Metropolis dynamics of binary sequences without 0110 or 1111

Each site of an infinite chain holds 0 or 1. There may be no string 0110 and no string 1111. All allowed configurations have equal weight. Each site flips at the rate min(1, new weight/old weight). Bound the generator's gap Δ in equilibrium.

All bounds are rounded outwards (lower ones down, upper ones up). The percentage width comes from the printed bounds, as does the percentage after “at least”, which is rounded down.

Minus the generator is H = Σhᵢ, where hᵢ flips site i (the dot), and is a projector times the sum g of its two rates:
context | 0 → 1 | 1 → 0 | g
000·000 000·001 000·010 000·011 001·100 001·101 010·000 010·001 010·010 010·011 100·000 100·001 100·010 100·011 101·100 101·101 and 4 more | 1 | 1 | 2
Elsewhere its value is forced.
The moves connect all fillings of 4 or more sites, so only constants are invariant.

On 2 free sites (in parentheses) between fixed ones, the nonzero blocks of H are
000(00,01,10)000 (and 31 more with this spectrum): [[2,−1,−1], [−1,1,0], [−1,0,1]], eigenvalues 0, 1, 3
000(00,10)111 (and 7 more with this spectrum): [[1,−1], [−1,1]], eigenvalues 0, 2

On 3 free sites, the nonzero blocks of H are
000(000,001,010,100,101,111)000 (and 15 more with this spectrum): [[3,−1,−1,−1,0,0], [−1,2,0,0,−1,0], [−1,0,1,0,0,0], [−1,0,0,2,−1,0], [0,−1,0,−1,3,−1], [0,0,0,0,−1,1]], characteristic polynomial x(x − 2)(x² − 4x + 2)(x² − 6x + 6), eigenvalues 0, 2 − √2, 3 − √3, 2, 2 + √2, …
000(000,010,011,100)100 (and 15 more with this spectrum): [[2,−1,0,−1], [−1,2,−1,0], [0,−1,1,0], [−1,0,0,1]], characteristic polynomial x(x − 2)(x² − 4x + 2), eigenvalues 0, 2 − √2, 2, 2 + √2
000(000,010,100)111 (and 11 more with this spectrum): [[2,−1,−1], [−1,1,0], [−1,0,1]], eigenvalues 0, 1, 3
000(001,101)110 (and 8 more with this spectrum): [[1,−1], [−1,1]], eigenvalues 0, 2
001(000,010,011,110)100 (and 3 more with this spectrum): [[1,−1,0,0], [−1,3,−1,−1], [0,−1,1,0], [0,−1,0,1]], eigenvalues 0, 1 (×2), 4

The transfer matrix on 000, 001, 010, 011, 100, 101, 110, 111 is [[1,1,0,0,0,0,0,0], [0,0,1,1,0,0,0,0], [0,0,0,0,1,1,0,0], [0,0,0,0,0,0,0,1], [1,1,0,0,0,0,0,0], [0,0,1,1,0,0,0,0], [0,0,0,0,1,1,0,0], [0,0,0,0,0,0,1,0]]. From (x + 1)x⁴(x³ − 2x² + x − 1) = 0 its top eigenvalue is 1.755, with left vector (1, 1, 1, 1, 0.7549, 0.7549, 0.3247, 0.5698) and right (1, 0.7549, 1, 0.3247, 1, 0.7549, 1, 0.5698). Unrounded, these give P(0000) = 0.113, P(0001) = 0.0851, P(0010) = 0.113, P(0011) = 0.0366, P(0100) = 0.113, P(0101) = 0.0851, P(0111) = 0.0643, P(1000) = 0.0851, P(1001) = 0.0643, P(1010) = 0.0851, P(1011) = 0.0276, P(1100) = 0.0366, P(1101) = 0.0276, P(1110) = 0.0643, which add up to 1 before rounding.

Upper bounds. A test function Σₓe^(ikx)uₓ gives Δ ≤ f/S, its Dirichlet form over its variance, per site. Below, [w] is 1 where the string w occurs and 0 elsewhere. For u = [0] at k = π, f sums probability × rate × |change|² over one direction of each move that contributes: 0(1→0)0 0.198 × 1 × 1; 1(1→0)1 0.0643 × 1 × 1. S is the Fourier sum of the covariances at all distances, and both come from unrounded values. The best few distinct bounds from each length of string, with k the best multiple of π/2 or π/3 for each u:
u | mean | covariance at distance 0, 1, … | k | S | f | Δ ≤
[0] | 0.609 | 0.238, −0.0241, 0.0244 | π | 0.460 | 0.262 | 0.570
[01] | 0.262 | 0.193, −0.0687, 0.0164 | π | 0.460 | 0.262 | 0.570
[11] | 0.129 | 0.112, 0.0477, −0.0165 | π/2 | 0.1467 | 0.1285 | 0.876
[000] | 0.198 | 0.159, 0.0736, 0.0251 | π | 0.0851 | 0.101 | 1.19
[011] | 0.0643 | 0.0601, −0.00413, −0.00413 | π | 0.07614 | 0.06425 | 0.844
[0111] | 0.0643 | 0.0601, −0.00413, −0.00413, −0.00413 | π | 0.07614 | 0.06425 | 0.844
Optimizing u on 4, 5, 6, 7, 9 sites (6, 11, 19, 33, 102 parameters, 0.09 s) gives Δ ≤ 0.2054, 0.20395, 0.20360, 0.20354, 0.20353 at k = π.

Lower bounds. Let εₘ be the least nonzero level of m consecutive terms with the worst fixed boundary. Terms more than 3 apart commute, so their products are ≥ 0, and ‖h‖ ≤ 2. Squaring the block and adding its translates, as Knabe did, then gives Δ ≥ (mεₘ − 3² × 2)/(m − 3), which no length below makes positive. More flexibly, a semidefinite program makes Σᵢⱼhᵢhⱼ/(m − |i − j|) − γΣhᵢ/m + Y⊗1 − 1⊗Y ≥ 0 on the block, where Y acts on the excited states of m − 1 terms, within each class of strings that they connect. Over all translates Y cancels and only distant products are missing, so H² ≥ γH and Δ ≥ γ.
m | largest matrix | εₘ ≥ | that boundary | unknowns in Y | γ | seconds
4 | 10 | 0.3819 | 000…000 | 405 | 0.169 | 0.2
5 | 18 | 0.3404 | 000…000 | 1393 | 0.2004 | 1
6 | 31 | 0.2981 | 000…000 | 4554 | 0.20298 | 13
7 | 55 | 0.2773 | 000…000 | – | not run | 0.03
8 | 96 | 0.2626 | 000…000 | – | not run | 0.06
9 | 169 | 0.2527 | 000…000 | – | not run | 0.3

What mattered at m = 5. Each version of that inequality is limited by a worst block state (uncertified), whose products at distance 0, 1, … add up to about the best γ, in units of its energy. With Y = 0 it has 8, 24, 36, 24, 8% of its energy on successive terms (averaged over degenerate states), whereas Y forces equal shares.
version | % of its energy in the leading contexts | products by distance | γ
Y = 0 | 000·000: 16, 001·100: 15, 000·010: 11, 010·000: 11, the rest: 47 | 2.000, −2.132, 0.070, 0.018, 0.002 | none
no products beyond distance 3 | 001·100: 16, 000·000: 12, 000·010: 10, 010·000: 10, the rest: 52 | 2.000, −1.942, 0.075, 0.039 | 0.171
full | 000·000: 12, 001·100: 10, 000·010: 9, 010·000: 9, the rest: 60 | 2.000, −1.911, 0.077, 0.028, 0.007 | 0.2004

So 0.20298 ≤ Δ ≤ 0.20353, a width of 0.27% of the upper bound. The level ε₉ exceeds Δ by at least 24%.